A two-dimensional donor with Rashba coupling

In effective atomic units, H = ½p² + 1.5(σ_xp_y − σ_yp_x) − 1/r, with Pauli matrices σ. Enclose E, the lowest level with J_z = L_z + σ_z/2 = 1/2, in the 2D continuum.

Bounds are rounded outwards (lower ones down, upper ones up), and each ε up to which W ≥ 0 is proved is rounded down. Gaps and percentages come from the printed numbers.

Without the attraction, H₀ has the lowest band ½p² − √((1.5p_y)² + (1.5p_x)²). Its minimum is at |p| = 1.5, where the energy is E₀ = −1.5²/2 = −1.125.

Absorbing the coupling into a matrix gauge field costs at most (2.25 + 2.25)/2, so the diamagnetic inequality gives E ≥ −2 − 2.25 = −4.25. Giving 0.285p² to the attraction puts its lowest level in this sector, n = 1/2, at −2/0.57. Then the band of H₀ − 0.285p² starts at −1.5²/0.86 = −225/86. Together, E ≥ −6.126. From above, the trial function e^(−λr) with n, m, spin = 1/2, 0, ↑ has ⟨H⟩ = 0.5λ² − 2λ, and λ = 2 gives E ≤ −2.

To prove E ≥ ε, show that H − ε has no negative eigenvalue. For a share t of the kinetic energy, write H − ε = [t(p² + λ²)/2 − 1/r] + W. The bracket is diagonal in the Sturmians, which are Coulomb functions with the common exponent λ and ⟨1/r⟩ = 1. Its entries are tλn − 1, with n = radial nodes + |m| + ½, so only the first few are negative. If W ≥ 0, then W ≥ WP(PWP)⁻¹PW for any projector P (Aronszajn), and with P on a few Sturmians that leaves a finite matrix. For one function φ, with w = ⟨s, Wφ⟩ on each Sturmian s, the determinant changes sign, so that one negative eigenvalue is lifted, if ⟨φ, Wφ⟩ + Σw²/(tλn − 1) < 0. Sturmians left out of a table have w = 0.

Take t = 0.46, λ = 3 and ε = −4.16. Then the band of H₀ − 0.23p² starts at −1.5²/1.08 = −25/12. That is at least ε + tλ²/2 = −2.09, so W ≥ 0. For the single Sturmian φ with n, m, spin = 1/2, 0, ↑,
  Wφ = [0.81/r − 0.34 + 1.5(σ_xp_y − σ_yp_x)]φ.
The table has each operator's element between s and φ at λ = 1. By scaling, w is their sum with the weights −0.34/3 ≈ −0.11333 and 1.5, plus 0.81 for s = φ.
s (n, m, spin) | overlap | σ_xp_y − σ_yp_x | w | tλn − 1 | w²/(tλn − 1)
1/2, 0, ↑ | 1/2 | 0 | 0.7533 | −0.31 | −1.831
3/2, 0, ↑ | −1/2 | 0 | 0.05667 | 1.07 | 0.0030
3/2, 1, ↓ | 0 | √2/2 | 1.061 | 1.07 | 1.052
The last column and ⟨φ, Wφ⟩ = 0.7533 add up to −0.023 < 0. That lifts the bracket's only negative entry, so E ≥ −4.16.

A mixture φ = Σ c·s does better, at t = 0.5, λ = 2.5 and ε = −3.88. Then the band of H₀ − 0.25p² starts at −1.5²/1 = −2.25. That covers ε + tλ²/2 = −2.3175. With ⟨X⟩ for ⟨s, Xφ⟩ at λ = 2.5,
  w = ⟨s, Wφ⟩ = 1.25·n·c + 0.755⟨1⟩ + 1.5⟨σ_xp_y − σ_yp_x⟩.
s (n, m, spin) | c | ⟨1⟩ | ⟨σ_xp_y − σ_yp_x⟩ | w | tλn − 1 | w²/(tλn − 1)
1/2, 0, ↑ | 20 | 3.800 | −4.950 | 7.944 | −0.375 | −168.3
3/2, 0, ↑ | 1 | −3.000 | 0 | −0.3900 | 0.875 | 0.17
3/2, 1, ↓ | −7 | −4.2000 | 14.849 | 5.978 | 0.875 | 40.84
5/2, 0, ↑ | −1 | −1.400 | 4.950 | 3.243 | 2.125 | 4.949
5/2, 1, ↓ | 0 | 2.425 | 1.225 | 3.668 | 2.125 | 6.331
7/2, 0, ↑ | 0 | 0.6000 | 0 | 0.4530 | 3.375 | 0.061
7/2, 1, ↓ | 0 | 0 | −1.732 | −2.598 | 3.375 | 2.000
Here Σ cw = 113.4 and the last column sums to −113.9. Their total is negative, so E ≥ −3.88.

Now P takes all Sturmians with n ≤ N. The upper bound is Rayleigh–Ritz's in the same shells, with its own λ, and both are checked in interval arithmetic.
N | functions | λ | t | lower | upper | gap/binding | seconds, given λ
1/2 | 1 | 2.9 | 0.474 | −4.15 | −2.0 | 0.79 | 0.008
3/2 | 3 | 2.8 | 0.458 | −3.875 | −3.72 | 0.057 | 0.009
5/2 | 5 | 2.8 | 0.45 | −3.8358 | −3.814 | 0.0081 | 0.007
9/2 | 9 | 2.8 | 0.45 | −3.830561 | −3.83033 | 8.5e-5 | 0.007
13/2 | 13 | 2.8 | 0.45 | −3.8305039 | −3.8305016 | 8.5e-7 | 0.007
The binding energy obeys 2.7055016 ≤ E₀ − E ≤ 2.7055039, and relative gaps use its lower end. The earlier lower bounds fall short of the best upper one by 16% (diamagnetic inequality), 85% (shared kinetic energy), 12% (one-function projection) and 1.8% (mixture).

Perturbation theory from −2 adds −2.25 (|m| = 1) at second order. Its total, −4.250, is below the best lower bound by 16% of the binding energy.

At N = 9/2 and λ = 2.8, a small t leaves more Sturmians with tλn < 1, and a large t makes W ≥ 0 fail sooner:
t | 1/(tλ) | W ≥ 0 is proved up to ε = | lower
0.05 | 7.14 | −1.381 | none found
0.1 | 3.57 | −1.642 | −3.8338
0.2 | 1.79 | −2.191 | −3.83117
0.45 | 0.794 | −3.810 | −3.830561
0.72 | 0.496 | −6.841 | −6.85

The best Ritz function's moments (uncertified), with the first trial's in brackets, are ⟨1/r⟩ ≈ 4.41 (4.00), ⟨r⟩ ≈ 0.435 (0.500), ⟨σ_xp_y − σ_yp_x⟩ ≈ −2.16 (0) and ⟨σ_z⟩ ≈ 0.443 (1.00). The weights of abs(m) = 0 and 1 are 0.7214 and 0.2786.

Other levels, bounded the same way:
sector | level | lower | upper | level − E ≥ | ≤
J_z = 3/2 | 1 | −1.8913 | −1.8912 | 1.9392 | 1.9394
J_z = 5/2 | 1 | −1.5959 | −1.5958 | 2.2346 | 2.2348

Varying a factor on the coupling:
factor | E₀ | binding at least | at most
0.3 | −0.10125 | 2.0944 | 2.0945
0.7 | −0.55125 | 2.4137 | 2.4138
1 | −1.125 | 2.7055 | 2.7056
1.4 | −2.205 | 3.1054 | 3.1055